Sturmian bounds for He₂H₈¹¹⁺ as a piece of the honeycomb lattice

Nuclei 1–10, of charges 1, 1, 1, 1, 2, 2, 1, 1, 1, 1, are fixed in the xy plane at (0,1), (1,2), (3,0), (3,2), (4,1), (6,1), (7,0), (7,2), (9,0) and (10,1), with x in units of 0.25 and y in units of 0.25√3. An electron in ℝ³, at distances r₁, …, r₁₀ from them, has H = −½Δ − 1/r₁ − 1/r₂ − 1/r₃ − 1/r₄ − 2/r₅ − 2/r₆ − 1/r₇ − 1/r₈ − 1/r₉ − 1/r₁₀ in atomic units. We enclose its ground energy E.

Bounds are rounded outwards (lower ones down, upper ones up), and the ratios Mv/v up for E's lower bound and down for its upper one. Gaps and percentages of −E come from the printed bounds.

The point group C₂h makes the sites within {1,10}, {2,9}, {3,8}, {4,7} and {5,6} equivalent. The table gives the distances Rᵢⱼ, the potential of the other charges Zⱼ, and ⟨H⟩ (rounded up) in each nucleus's own 1s orbital. Distances, overlaps and matrices are shown rounded, but used unrounded.
site | to 1,10 | to 2,9 | to 3,8 | to 4,7 | to 5,6 | Σ Zⱼ/Rᵢⱼ | 1s energy
1 | 2.5 | 0.5, 2.29 | 0.866, 1.80 | 0.866, 1.80 | 1, 1.5 | 9.59 | −7.40
2 | 0.5, 2.29 | 2.18 | 1, 1.5 | 0.5, 1.73 | 0.866, 1.32 | 11.0 | −7.80
3 | 0.866, 1.80 | 1, 1.5 | 1.32 | 0.866, 1 | 0.5, 0.866 | 12.6 | −8.57
4 | 0.866, 1.80 | 0.5, 1.73 | 0.866, 1 | 1.32 | 0.5, 0.866 | 13.5 | −8.68
5 | 1, 1.5 | 0.866, 1.32 | 0.5, 0.866 | 0.5, 0.866 | 0.5 | 13.9 | −13.3
Site 5 gives E ≤ −13.3, and merging all 12 units of charge gives E ≥ −72.

In the inner product of −½Δ + k²/2, k/rᵢ = Σₙ Pᵢₙ/n, where Pᵢₙ projects on the n² Sturmians of shell n about site i (hydrogen orbitals, all with exponent k). So H ≥ −k²/2 exactly when K = Σ ZᵢPᵢₙ/n is at most k (Birman–Schwinger). Past shell N, replacing 1/n by 1/(N+1) raises K and gives a lower bound on E, while replacing it by 0 gives an upper bound. As Σₙ Pᵢₙ = 1, either leaves a finite matrix.

For N = 1, K ≤ 6 + ½Σ ZᵢPᵢ₁, and that sum's nonzero eigenvalues are those of Mᵢⱼ = S(Rᵢⱼ)Zⱼ, with the overlap S(R) = (1+kR)e^(−kR). For a positive v, the top one lies between the least and greatest (Mv)ᵢ/vᵢ (Collatz–Wielandt). At k = 7.3, S(0.5) = 0.121, S(0.866) = 0.013, S(1) = 0.0056, S(1.32) = 0.00068 and the rest are under 0.0005. Here are M, with its columns summed over equivalent sites, and a v:
M | 1,10 | 2,9 | 3,8 | 4,7 | 5,6 | v | Mv/v
1 | 1.000 | 0.121 | 0.013 | 0.013 | 0.012 | 1 | 1.159
2 | 0.121 | 1.000 | 0.006 | 0.121 | 0.028 | 1 | 1.276
3 | 0.013 | 0.006 | 1.001 | 0.019 | 0.268 | 1 | 1.307
4 | 0.013 | 0.121 | 0.019 | 1.001 | 0.268 | 1 | 1.422
5 | 0.006 | 0.014 | 0.134 | 0.134 | 2.242 | 1 | 2.530
So K ≤ 6 + 2.530/2 ≤ 7.3, and E ≥ −26.645.
For the upper bound, K ≥ Σ ZᵢPᵢ₁. At k = 3.65, S(0.5) = 0.455, S(0.866) = 0.176, S(1) = 0.121, S(1.32) = 0.047, S(1.5) = 0.027, S(1.73) = 0.013, S(1.80) = 0.011, S(2.18) = 0.0031, S(2.29) = 0.0022 and S(2.5) = 0.0011. Here are M, with its columns summed over equivalent sites, and a v:
M | 1,10 | 2,9 | 3,8 | 4,7 | 5,6 | v | Mv/v
1 | 1.001 | 0.458 | 0.187 | 0.187 | 0.296 | 2 | 3.953
2 | 0.458 | 1.003 | 0.148 | 0.469 | 0.446 | 3 | 3.673
3 | 0.187 | 0.148 | 1.047 | 0.297 | 1.264 | 5 | 3.781
4 | 0.187 | 0.469 | 0.297 | 1.047 | 1.264 | 5 | 3.974
5 | 0.148 | 0.223 | 0.632 | 0.632 | 2.911 | 9 | 3.720
So K reaches 3.673 ≥ 3.65, and E ≤ −6.66125.

More shells, with k tuned, give these bounds in interval arithmetic. Only functions invariant under C₂h are needed, as the ground state is positive.
N | functions | tail 12/(N+1) | lower | upper | gap/(−E) | time
1 | 5 | 6 | −25.7 | −6.8 | 124% | 20 ms
2 | 20 | 4 | −17.8 | −10.3 | 49% | 20 ms
3 | 50 | 3 | −16.1 | −12.7 | 22% | 20 ms
4 | 100 | 12/5 | −15.6 | −14.1 | 9.8% | 30 ms
6 | 280 | 12/7 | −15.32 | −15.07 | 1.6% | 60 ms
8 | 600 | 4/3 | −15.283 | −15.207 | 0.50% | 0.2 s
12 | 1820 | 12/13 | −15.268 | −15.246 | 0.14% | 2.7 s
From N = 8 to 12 the gap falls like N^−3.1. The upper bound passes site 5's −13.3 by N = 4. An uncertified Ritz calculation in 484 Gaussians gives −15.259.

A cut only misprices the weight beyond it. Here, uncertified, are the N = 12 trial state's weights ⟨Pᵢₙ⟩ in percent, the Gaussians' ⟨1/rᵢ⟩ = −∂E/∂Zᵢ, and the same derivative of the N = 2 lower bound.
site | n=1 | 2 | 3 | 4 | 5 | 6 | n>6 | ⟨1/rᵢ⟩ | at N=2
1 | 0.4 | 3.5 | 14.2 | 27.7 | 27.1 | 14.4 | 12.7 | 0.830 | 1.57
2 | 1.2 | 7.5 | 21.9 | 31.4 | 21.8 | 8.6 | 7.6 | 0.959 | 1.60
3 | 8.6 | 30.5 | 38.0 | 16.3 | 3.7 | 1.2 | 1.7 | 1.50 | 1.90
4 | 10.0 | 30.4 | 36.2 | 16.4 | 4.0 | 1.3 | 1.7 | 1.52 | 1.93
5 | 48.0 | 36.2 | 12.6 | 2.2 | 0.5 | 0.1 | 0.4 | 2.55 | 3.42
So ⟨−½Δ⟩ ≈ −15.26 + 2×0.830 + 2×0.959 + 2×1.50 + 2×1.52 + 4×2.55 ≈ 4.6. Cutting only some sites from 8 shells to 2 drops the lower bound from −15.29 to −16.14 for {1,10} (5.6% of −E), −15.95 for {2,9} (4.3%), −15.48 for {3,8} (1.2%), −15.48 for {4,7} (1.2%) and −15.35 for {5,6} (0.39%).

Multiplying every length by t, at N = 8, with the nuclear repulsion U ≥ 74.42/t:
t | E | gap/(−E) | E + U at least
0.25 | [−36.123, −36.098] | 0.069% | 261
0.5 | [−24.249, −24.212] | 0.15% | 124
0.75 | [−18.618, −18.564] | 0.29% | 80.6
1 | [−15.283, −15.207] | 0.50% | 59.1
1.25 | [−13.06, −12.95] | 0.85% | 46.4
1.5 | [−11.47, −11.32] | 1.3% | 38.1
2 | [−9.34, −9.09] | 2.8% | 27.8
E rises with t (Lieb–Simon), so each row's lower bound holds out to the next, starting from −72 at t = 0. That keeps E + U above He⁺'s −2 for all t ≤ 2.